Zero-range trimers of two identical ¹³³Cs bosons and one ²³Na atom

Two identical ¹³³Cs bosons and one ²³Na atom are at rest in the continuum, with orbital angular momentum L = 0. Units are such that ħ²/2m = 23/133 and 1. The ¹³³Cs–²³Na pairs alone have zero-range s-wave forces, which act only while the third particle's wave number q is below Λ = 1. The scattering length is a = −30, −100, −3000, ∞, 5000, 100 or 40. Enclose the trimers' energies E = −B.

Bounds and ranges are rounded outwards (lower ends down, upper ends up), with λ rounded up. Percentage excesses and successive ratios come from the printed bounds.

Counting levels. Below the dimer threshold, the number of levels under −B equals the number of eigenvalues above 1 of the Skorniakov–Ter-Martirosian kernel K(q, q′) on 0 < q < Λ (Birman–Schwinger). With k = ħ²/2m, a pair ij and its spectator l have kinetic energy κp² + νq², where κ = kᵢ + kⱼ and ν = kₗ + kᵢkⱼ/κ, and d(q) is the pair's inverse scattering amplitude. Passing a particle k from a pair κ to a pair κ′ contributes w/(π sin φ) times the Legendre function Q₀(z) = artanh(1/z), where sin φ = k/√(κκ′) and w counts the exchanges:
¹³³Cs–²³Na has κ = 156/133 and ν ≈ 0.3204, so d(q) = √(0.2731q² + (133/156)B) − 1/a;
w = 1 and sin φ ≈ 0.8526 give K ≈ 0.3734 Q₀[((156/133)q² + (156/133)q′² + B)/(2qq′)]/√(d(q) d(q′)).
These decimals are rounded, and everything is calculated from the unrounded κ, ν and sin φ.

Scale invariance. At B = 1/a = 0 and without the cut-off, K multiplies q^(is − 1/2) by 2w sinh(φs)/[s sin 2φ cosh(πs/2)]. At s = 0 and φ ≈ 1.0209 this becomes 2wφ/sin 2φ, which is at most λ = 2.292. It falls to 1 at s₀ ∈ [1.06898, 1.06899], so when every a is infinite there is an Efimov tower, with energy ratios tending to exp(2π/s₀) ≈ 357.0. Since Q₀ is positive and falls as B grows, Schur's test rules out levels below −B if d(q) ≥ λq√(ν/κ) for all q < Λ. Take a = 100, where the threshold is at B ≈ 0.0001173. The worst q is Λ, so B ≤ κ(λΛ√(ν/κ) + 1/a)² − νΛ² ≤ 1.40.

Sharper tests. A trace of K² or K⁴ below 1 also excludes levels. For two-sided bounds, K is interpolated at n Gauss points on each of about 7 panels (more at shallower depths). Analyticity bounds the error in the Hilbert–Schmidt norm by a δ ∝ 3⁻ⁿ, and no eigenvalue moves by more. For the lowest level:
test | B ≥ | B ≤ | its excess over the best lower bound | time
Schur's test | – | 1.40 | 6618% | <0.01 s
tr K² < 1 | – | 0.0237 | 14% | 0.04 s
tr K⁴ < 1 | – | 0.020932 | 0.45% | 0.04 s
n = 7, δ ≈ 0.10 | 0.012 | 0.035 | 68% | 0.06 s
n = 10, δ ≈ 0.0037 | 0.0204 | 0.0213 | 2.2% | 0.06 s
n = 14, δ ≈ 4.6×10⁻⁵ | 0.020833 | 0.020844 | 0.025% | 0.08 s
n = 19, δ ≈ 1.9×10⁻⁷ | 0.02083887 | 0.02083897 | 0.00048% | 0.1 s
At that level K's largest eigenvalues in size are about 1.000, 0.254, 0.075, 0.025 and 0.009; all but the 1 are slack in the traces. As the depth below threshold shrinks, the three highest eigenvalues rise (uncertified; the trace runs over all, unrounded):
depth | first | second | third | tr K²
2 | 0.0574 | 0.00086 | 1.9×10⁻⁵ | 0.003299
0.2 | 0.4125 | 0.0448 | 0.00662 | 0.1722
0.02 | 1.009 | 0.2581 | 0.0771 | 1.091
0.002 | 1.507 | 0.5990 | 0.2427 | 2.704
0.0002 | 1.975 | 1.019 | 0.4902 | 5.265
2×10⁻⁶ | 3.673 | 1.707 | 0.9359 | 17.65
2×10⁻⁸ | 4.550 | 1.841 | 1.032 | 25.60

The spectrum, with n = 19 (14 for the last column) and up to five levels. Depths are measured from the threshold.
a | threshold B | depths of the levels | any other is shallower than
−30 | 0 | [0.007816, 0.007817] | 3×10⁻¹²
−100 | 0 | [0.01434, 0.01435] | 3×10⁻¹²
−3000 | 0 | [0.01738, 0.01739]; [4.178×10⁻⁵, 4.179×10⁻⁵] | 3×10⁻¹²
∞ | 0 | [0.017490, 0.017491]; [4.7703×10⁻⁵, 4.7706×10⁻⁵]; [1.3361×10⁻⁷, 1.3363×10⁻⁷]; [3.7428×10⁻¹⁰, 3.7432×10⁻¹⁰] | 3×10⁻¹²
5000 | 4.692×10⁻⁸ | [0.01755, 0.01756]; [5.133×10⁻⁵, 5.134×10⁻⁵]; [3.258×10⁻⁷, 3.260×10⁻⁷]; [5.223×10⁻⁹, 5.225×10⁻⁹] | 5×10⁻¹²
100 | 0.0001173 | [0.02072, 0.02073]; [0.0002203, 0.0002204]; [2.922×10⁻⁷, 2.923×10⁻⁷] | 1×10⁻⁸
40 | 0.0007331 | [0.02549, 0.02550]; [0.0004167, 0.0004168] | 7×10⁻⁸
At a = ∞ successive ratios lie in [366.6, 366.7], [356.9, 357.1] and [356.9, 357.1], against the limit of about 357.0. At a = −30, −100 and −3000 the trimer is Borromean, as no pair binds.